Order of two Bloch levels at L in a face-centred cubic lattice with space group Fm3̄m

A particle in the infinite continuum has H = −∇² + V, with

V = −1.5 C₁ − 6 C₂
C₁ = cos(2x + 2y) + cos(2x − 2y) + cyclic
C₂ = cos 3x cos y cos z + cyclic

Lengths are in units of a/2π and energies of (2πħ/a)²/2m, for a cube of side a. Reciprocal vectors G = (h, j, l) have integer entries that are all even or all odd, and |G|² = h² + j² + l².

At Bloch vector k = (1/2, 1/2, 1/2), sector A is even under (x, y, z) → (z, y, x), and odd under (−x, −z, −y). Sector B is even under (−y, −z, −x) and (z, y, x). Bound their lowest levels, E_A and E_B, and Δ = E_B − E_A. “+ cyclic” adds the two images, under x → y → z → x, of all the terms before it in its sum.

Bounds are rounded outwards (lower ones down, upper ones up), and each term in a sum's upper bound is rounded up. Percentages, and bounds on Δ for this V, come from the printed numbers.

Term by term, V ≥ v = −(1.5×6 + 6×3) = −27.

Sector A has symmetrized waves of kinetic energy 0.75, 2.75, 4.75, …, of which nine are needed.

function | kinetic energy t | mean square
f₁ = sin(x/2 + y/2 + z/2) | 0.75 | 1/2
f₂ = sin(3x/2 + 3y/2 − z/2) + cyclic | 4.75 | 3/2
f₃ = sin(5x/2 + y/2 + z/2) + cyclic | 6.75 | 3/2
f₄ = sin(5x/2 − 3y/2 + z/2) + sin(5x/2 + y/2 − 3z/2) + cyclic | 8.75 | 3
f₅ = sin(5x/2 − 3y/2 − 3z/2) + cyclic | 10.75 | 3/2
f₆ = sin(7x/2 − y/2 − z/2) + cyclic | 12.75 | 3/2
f₇ = sin(5x/2 + 5y/2 + z/2) + cyclic | 12.75 | 3/2
f₈ = sin(7x/2 + 3y/2 − z/2) + sin(7x/2 − y/2 + 3z/2) + cyclic | 14.75 | 3
f₉ = sin(7x/2 + 3y/2 + 3z/2) + cyclic | 16.75 | 3/2

C₁f₁ = −(1/2) f₂ + (1/2) f₄ + (1/2) f₇
C₂f₁ = −(1/8) f₃ − (1/8) f₄ − (1/8) f₅ + (1/8) f₆ + (1/8) f₈ + (1/8) f₉
Vf₁ = 0.75 f₂ + 0.75 f₃ + 0.75 f₅ − 0.75 f₆ − 0.75 f₇ − 0.75 f₈ − 0.75 f₉

So f₁ has energy θ = 0.75, and squared couplings (after normalization) w₂ = 0.75²×3 = 1.6875, w₃ = 0.75²×3 = 1.6875, w₅ = 0.75²×3 = 1.6875, w₆ = 0.75²×3 = 1.6875, w₇ = 0.75²×3 = 1.6875, w₈ = 0.75²×6 = 3.375 and w₉ = 0.75²×3 = 1.6875. W = V − v is nonnegative with mean 27 in f₁, so Cauchy–Schwarz gives W ≥ |Wf₁⟩⟨Wf₁|/⟨f₁, Wf₁⟩ (Aronszajn). This rank-one term lifts the lowest level of −∇² + v from −26.25 to at least E, for any E between that and the next level, −24.25, at which Σ w/(t + v − E) ≤ 27²/(E + 26.25) − 27. At E = −24.26 the left side is 1.6875/2.01 + 1.6875/4.01 + 1.6875/8.01 + 3.375/10.01 + 3.375/12.01 + 1.6875/14.01 ≤ 0.840 + 0.421 + 0.211 + 0.338 + 0.282 + 0.121 = 2.213 and the right is at least 339.331, so E_A ≥ −24.26. V averages 0 in f₂, so f₁ + u f₂ has energy (0.75 + 4.5 u + 14.25 u²)/(1 + 3 u²), and u = −0.17 gives E_A ≤ 0.37.

Sector B starts at t = 0.75, 2.75, 4.75, …, of which nine are needed.

function | t | mean square
g₁ = cos(x/2 + y/2 + z/2) | 0.75 | 1/2
g₂ = cos(3x/2 + 3y/2 − z/2) + cyclic | 4.75 | 3/2
g₃ = cos(5x/2 + y/2 + z/2) + cyclic | 6.75 | 3/2
g₄ = cos(5x/2 − 3y/2 + z/2) + cos(5x/2 + y/2 − 3z/2) + cyclic | 8.75 | 3
g₅ = cos(5x/2 − 3y/2 − 3z/2) + cyclic | 10.75 | 3/2
g₆ = cos(7x/2 − y/2 − z/2) + cyclic | 12.75 | 3/2
g₇ = cos(5x/2 + 5y/2 + z/2) + cyclic | 12.75 | 3/2
g₈ = cos(7x/2 + 3y/2 − z/2) + cos(7x/2 − y/2 + 3z/2) + cyclic | 14.75 | 3
g₉ = cos(7x/2 + 3y/2 + 3z/2) + cyclic | 16.75 | 3/2

C₁g₁ = (1/2) g₂ + (1/2) g₄ + (1/2) g₇
C₂g₁ = (1/8) g₃ + (1/8) g₄ + (1/8) g₅ + (1/8) g₆ + (1/8) g₈ + (1/8) g₉
Vg₁ = −0.75 g₂ − 0.75 g₃ − 1.5 g₄ − 0.75 g₅ − 0.75 g₆ − 0.75 g₇ − 0.75 g₈ − 0.75 g₉

Here θ = 0.75, and w₂ = 0.75²×3 = 1.6875, w₃ = 0.75²×3 = 1.6875, w₄ = 1.5²×6 = 13.5, w₅ = 0.75²×3 = 1.6875, w₆ = 0.75²×3 = 1.6875, w₇ = 0.75²×3 = 1.6875, w₈ = 0.75²×6 = 3.375 and w₉ = 0.75²×3 = 1.6875. Now W has mean 27, and E = −24.26 lies between −26.25 and −24.25. The sum is 1.6875/2.01 + 1.6875/4.01 + 13.5/6.01 + 1.6875/8.01 + 3.375/10.01 + 3.375/12.01 + 1.6875/14.01 ≤ 0.840 + 0.421 + 2.247 + 0.211 + 0.338 + 0.282 + 0.121 = 4.460, against 27²/1.99 − 27 ≥ 339.331, so E_B ≥ −24.26. V averages −3 in g₄, so g₁ + u g₄ has energy (0.75 − 18 u + 34.5 u²)/(1 + 6 u²), and u = 0.22 gives E_B ≤ −1.19.

So far −24.63 ≤ Δ ≤ 23.07, which leaves the order open. Now let P project on a sector's n functions of least kinetic energy, listed above or not. Ritz's upper bound ignores the rest. Schur's lower bound keeps the couplings to them, but lowers V to −27 among them. Aronszajn's lowers W = V + 27 ≥ 0 to WP(PWP)⁻¹PW, and also bounds the second level, which Temple's inequality needs.

sector | n | Ritz (upper) | Schur | Aronszajn | Temple | (upper − best lower)/splitting | time
A | 1 | 0.75 | −24.26 | −24.26 | no bound | 310% | 4 ms
A | 3 | 0.24 | −20.37 | −20.28 | no bound | 254% | 4 ms
A | 7 | −0.47 | −14.74 | −14.39 | no bound | 172% | 5 ms
A | 16 | −0.87 | −5.52 | −4.81 | no bound | 49% | 5 ms
A | 39 | −0.9231 | −0.9288 | −0.9283 | −0.9943 | 0.064% | 8 ms
A | 86 | −0.925610 | −0.925684 | −0.925680 | −0.928388 | 0.00087% | 20 ms
B | 1 | 0.75 | −24.26 | −24.26 | no bound | 310% | 4 ms
B | 3 | −0.89 | −21.46 | −20.40 | no bound | 242% | 5 ms
B | 7 | −4.75 | −17.03 | −15.18 | no bound | 129% | 6 ms
B | 16 | −7.72 | −11.22 | −10.28 | −16.88 | 32% | 5 ms
B | 39 | −8.88 | −9.08 | −9.05 | −9.57 | 2.1% | 8 ms
B | 86 | −8.9966 | −8.9990 | −8.9988 | −9.0162 | 0.027% | 21 ms
B | 192 | −8.9984025 | −8.9984052 | −8.9984051 | −8.9984468 | 3.2×10⁻⁵% | 73 ms

Hence −8.0727951 ≤ Δ ≤ −8.0727225, and B is lower. Among all the levels at this k (uncertified), E_A is band 2 and E_B is band 1.

First-order perturbation theory gives Δ = 0, missing the splitting. Second order gives 0.75 − 1.6875/4 − 1.6875/6 − 1.6875/10 − 3.375/12 − 3.375/14 − 1.6875/16 ≈ −0.750 for A, which is provably too high, by about 2.2% of |Δ|. For B it gives 0.75 − 1.6875/4 − 1.6875/6 − 13.5/8 − 1.6875/10 − 3.375/12 − 3.375/14 − 1.6875/16 ≈ −2.437, which is provably too high, by about 81% of |Δ|.

By Hellmann–Feynman, ⟨C⟩ is a level's slope in that term's amplitude. Every term has mean 0 in f₁ and g₁. The means in the converged states are uncertified, and the last column is proved.

term | mean in state A | in state B | Δ without the term
C₁ | 1.72 | 4.09 | [−2.87, −2.86]
C₂ | 0.16 | 1.78 | [−0.000001, 0.000001]